A particle in an octomino

· · A B C
· D E · ·
F G H · ·

A to H are unit squares. Bound the lowest eigenvalue λ of the continuum −∇² in the lettered region, with ψ = 0 on its walls. How much does λ rise when one square is removed?

Bounds, including those on each rise, are rounded outwards (lower ones down, upper ones up). Gaps and rises come from the printed bounds.

Enlarging the region lowers λ, so the enclosing 5×3 box gives λ ≥ π²(1/25 + 1/9) ≥ 1.491. Rounding it into a disc of the same area 8 also lowers it (Faber–Krahn), so λ ≥ 2.4048²π/8 ≥ 2.271. Along a wall-to-wall chord of length ℓ, the kinetic energy is at least π²/ℓ² per unit probability. Summed over the axis-parallel chords through a point, 1/ℓ² is 1/9 + 1/9 = 2/9 in A and H; 1/9 + 1/4 = 13/36 in E and G; 1/4 + 1/4 = 1/2 in D; 1/9 + 1 = 10/9 in B, C and F. So λ ≥ 2π²/9 ≥ 2.193.

The inscribed 2×2 rectangle DEGH gives λ ≤ π²/2 ≤ 4.935. A better trial state mixes the normalized ground states of three rectangles, each extended by zero: u₁ on DEGH (2×2, level 4.935), u₂ on AEH (1×3, level 10.97) and u₃ on FGH (3×1, level 10.97). Where they overlap, (∫uᵢuⱼ, ∫∇uᵢ·∇uⱼ) is (0.486, 1.74) for u₁u₂ and u₁u₃; (0.128, 0.282) for u₂u₃. These are rounded to the safe side, and ψ = 10u₁ + u₂ + u₃ has ∫ψ² ≥ 121.696 and ∫|∇ψ|² ≤ 585.604, so λ ≤ 4.813.

Hersch's method gives each shared edge its own number p, and adds p∫ψ² over that edge to the energy on one side and −p∫ψ² on the other, which changes nothing in total. Each square then separates into intervals with these Robin coefficients at their ends (∞ at walls), and λ is at least the lowest square's level. The table gives each interval's two coefficients and its ground state, with rounded constants and coordinates measured within the square, and adds up the exact levels, each rounded down.

square | x ends: ground state | y ends: ground state | level ≥
A | (∞, 2.4): sin(2.36x) | (−1.4, ∞): sinh(1.14(1−y)) | 5.58 − 1.31 = 4.27
B | (−2.4, 2.4): exp(−2.4x) | (∞, ∞): sin(πy) | −5.76 + 9.86 = 4.10
C | (−2.4, ∞): sinh(2.36(1−x)) | (∞, ∞): sin(πy) | −5.56 + 9.86 = 4.30
D | (∞, −0.3): sin(1.35x) | (−0.1, ∞): sin(1.50(1−y)) | 1.82 + 2.26 = 4.08
E | (0.3, ∞): sin(1.74(1−x)) | (0.2, 1.4): cos(1.09y − 0.18) | 3.03 + 1.18 = 4.21
F | (∞, −2.4): sinh(2.36x) | (∞, ∞): sin(πy) | −5.56 + 9.86 = 4.30
G | (2.4, 0.2): sin(1.25x + 0.48) | (∞, 0.1): sin(1.63y) | 1.56 + 2.66 = 4.22
H | (−0.2, ∞): sin(1.43(1−x)) | (∞, −0.2): sin(1.43y) | 2.05 + 2.05 = 4.10

Hence λ ≥ 4.08, set by D. Subdividing tightens this. Each row below uses the optimal p on its grid for the lower bound, and Rayleigh–Ritz with piecewise biquadratic functions for the upper one. Graded parts grow as 1:3:5:… from both ends.

parts per side | numbers p | functions | lower | upper | gap/upper | time
1 | 8 | 17 | 4.17 | 4.58 | 9.0% | 5 ms
2 equal | 48 | 97 | 4.33 | 4.52 | 4.2% | 10 ms
4 equal | 224 | 449 | 4.414 | 4.496 | 1.8% | 20 ms
8 equal | 960 | 1921 | 4.454 | 4.491 | 0.82% | 70 ms
8 graded | 960 | 1921 | 4.469 | 4.488 | 0.42% | 70 ms
16 graded | 3968 | 7937 | 4.4816 | 4.4867 | 0.11% | 0.3 s

The certificate's 4.08 closes 82% of the gap between Faber–Krahn's 2.271 and the upper bound 4.4867.

Removing a square can only raise λ. The same method encloses the new level, here for six of the squares, favouring the well-occupied ones, beside the (uncertified) probability that each held before. Rises are measured from [4.4816, 4.4867].

removed | probability | lower | upper | rise
C | <0.1% | 4.478 | 4.487 | at most 0.13%
D | 24% | 8.882 | 8.911 | 97% to 99%
E, which cuts off ABC | 27% | 8.133 | 8.167 | 81% to 83%
F | 0.8% | 4.673 | 4.680 | 4.1% to 4.5%
G, which cuts off F | 26% | 7.709 | 7.751 | 71% to 73%
H | 21% | 7.915 | 7.969 | 76% to 78%